Ground-state bootstrap of an anharmonic well in a magnetic field

A spinless particle of unit mass and charge moves in ℝ², with ħ = 1, in a uniform field B = 4 across the plane. H = ½(p − A)² + V, with A = ½B(−y, x) and
  V = 0.5(x² − 2)² + 2(y − x²/4)².
Bound the ground energy E₀ on both sides.

Bounds, including those on trial energies, are rounded outwards (lower ones down, upper ones up). Widths, growth factors and percentages come from the printed numbers, and keep two significant digits.

Expanded,
  H = 0.5p_x² + 0.5p_y² − 2xp_y + 2yp_x + 0.625x⁴ − x²y + 4y² + 2.
Means are averaged over the symmetry x → −x with complex conjugation. The equations of motion are
  i[H, x] = p_x + 2y
  i[H, y] = p_y − 2x
  i[H, p_x] = 2p_y − 2.5x³ + 2xy
  i[H, p_y] = −2p_x + x² − 8y
and stationarity gives
  O = x: ⟨p_x⟩ + 2⟨y⟩ = 0
  O = p_y: −2⟨p_x⟩ + ⟨x²⟩ − 8⟨y⟩ = 0
  O = xy: ⟨xp_y⟩ + ⟨yp_x⟩ − 2⟨x²⟩ + 2⟨y²⟩ = 0
  O = xp_x: ⟨p_x²⟩ + 2⟨xp_y⟩ + 2⟨yp_x⟩ − 2.5⟨x⁴⟩ + 2⟨x²y⟩ = 0
  O = yp_y: ⟨p_y²⟩ − 2⟨xp_y⟩ − 2⟨yp_x⟩ + ⟨x²y⟩ − 8⟨y²⟩ = 0
No operator lowers the ground energy, so ⟨O†[H, O]⟩ ≥ 0:
  O = x − iy: −⟨xp_y⟩ + ⟨yp_x⟩ + 2⟨x²⟩ + 2⟨y²⟩ + 1 ≥ 0
  O = p_x + ip_y: −2⟨p_x²⟩ − 2⟨p_y²⟩ + 2.5⟨x³p_y⟩ + ⟨x²p_x⟩ − 2⟨xyp_y⟩ − 8⟨yp_x⟩ + 3.75⟨x²⟩ − ⟨y⟩ + 4 ≥ 0
  O = p_x − ip_y: 2⟨p_x²⟩ + 2⟨p_y²⟩ − 2.5⟨x³p_y⟩ − ⟨x²p_x⟩ + 2⟨xyp_y⟩ + 8⟨yp_x⟩ + 3.75⟨x²⟩ − ⟨y⟩ + 4 ≥ 0
  O = p_x − ix: −⟨p_x²⟩ + 2⟨xp_y⟩ − 2⟨yp_x⟩ − 2.5⟨x⁴⟩ + 2⟨x²y⟩ + 3.75⟨x²⟩ − ⟨y⟩ + 0.5 ≥ 0
  O = p_y − iy: −⟨p_y²⟩ + 2⟨xp_y⟩ − 2⟨yp_x⟩ + ⟨x²y⟩ − 8⟨y²⟩ + 4.5 ≥ 0
Products of x and p are Weyl-ordered.

The lowest Landau level and V ≥ 0 give E₀ ≥ 2. With mixed moments, H equals 2.2 + v†Gv, where the positive pivots of G's Gaussian elimination show that it is a sum of squares:
  v = (ip_y, p_x, y, x², ix, 1), G = [0.5, 0.4399, 1.345, −0.1163, −1, 0; 0.4399, 0.5, 1, 0, −0.9079, 0; 1.345, 1, 4, −0.5, −2.645, 0; −0.1163, 0, −0.5, 0.625, 0.2072, −1.006; −1, −0.9079, −2.645, 0.2072, 2.012, 0; 0, 0, 0, −1.006, 0, 2.0529], pivots ≈ 0.50, 0.11, 0.084, 0.50, 0.0050, 0.029
So E₀ ≥ 2.2.

By themselves, squares O†O with O above weight 2 add nothing, since their leading terms can't cancel. They count in the rows that impose both ⟨O†O⟩ ≥ 0 and ⟨O†[H, O]⟩ ≥ 0. The weights are 1 for x and 2 for y and each momentum. The table has the least and greatest ⟨H⟩ that the constraints allow, for all O up to a weight, from exactly checked semidefinite duals. The width between them is relative to E₀ − min V ≈ 3.12.

constraints | free moments | lower | upper | width | seconds
squares only | 11 | 2.24 | none | — | 0.008
both, weight 2 | 5 | 2.24 | 3.73 | 0.48 | 0.02
both, weight 3 | 11 | 3.00 | 3.68 | 0.22 | 0.03
both, weight 4 | 19 | 3.1142 | 3.219 | 0.034 | 0.08
both, weight 5 | 34 | 3.1180 | 3.1288 | 0.0035 | 0.2
both, weight 6 | 46 | 3.119197 | 3.1221 | 9.3×10⁻⁴ | 1
both, weight 7 | 74 | 3.11920998 | 3.12014 | 3.0×10⁻⁴ | 5
both, weight 8 | 90 | 3.11921046 | 3.11921048 | 6.4×10⁻⁹ | 23

A trial state with 46 oscillator states a mode gives E₀ ≤ 3.11921048. With constraints left out at weight 5, each bound's distance from the opposite end of the best interval, [3.11921046, 3.11921048], grows by the factor in brackets:

restriction | lower | upper
momenta appear in no product | 2.75 (×310) | 3.72 (×63)
no product of two momenta | 3.105 (×12) | 3.210 (×9.5)
no O above weight 2 mixes variables | 3.089 (×25) | 3.38 (×27)
⟨O†[H, O]⟩ ≥ 0 only to weight 4, stationarity kept | 3.1142 (×4.1) | 3.219 (×10)
⟨O†O⟩ only to weight 4 | 3.1174 (×1.5) | 3.140 (×2.2)

With ⟨H⟩ at most the trial state's energy, the constraints bound other means, beside uncertified values.

mean of | certified at weight 5 | an optimum with squares only
L = xp_y − yp_x | [3.264, 3.324] | 3.87
x² + y² | [1.976, 2.002] | 2.38
y | [0.4039, 0.4087] | 0.50
x² − y² | [1.254, 1.268] | 1.64
(x² + y²)² | [5.295, 5.379] | not fixed

The trial states (x + iy)ᵐ exp(−(x² + y²)/4v) have energies
  m = 0: 0.25/v + 2 + 4v + 1.875v² ≤ 4.107 at v = 0.23
  m = 1: 0.5/v + 8v + 5.625v² ≤ 4.305 at v = 0.22
At B = 0, weight 5 and a trial state put the ground energy in [2.219243, 2.219281], so the diamagnetic shift is in [0.8999294, 0.8999675]. Keeping the zero-field state adds B²⟨x² + y²⟩/8 ≈ 3.43, which is 280% above the shift's upper bound. In other fields, at weight 5:

B | E₀ | ⟨xp_y − yp_x⟩
2 | [2.513, 2.533] | [1.28, 1.39]
6 | [3.859, 3.873] | [5.34, 5.47]
8 | [4.689, 4.705] | [7.49, 7.62]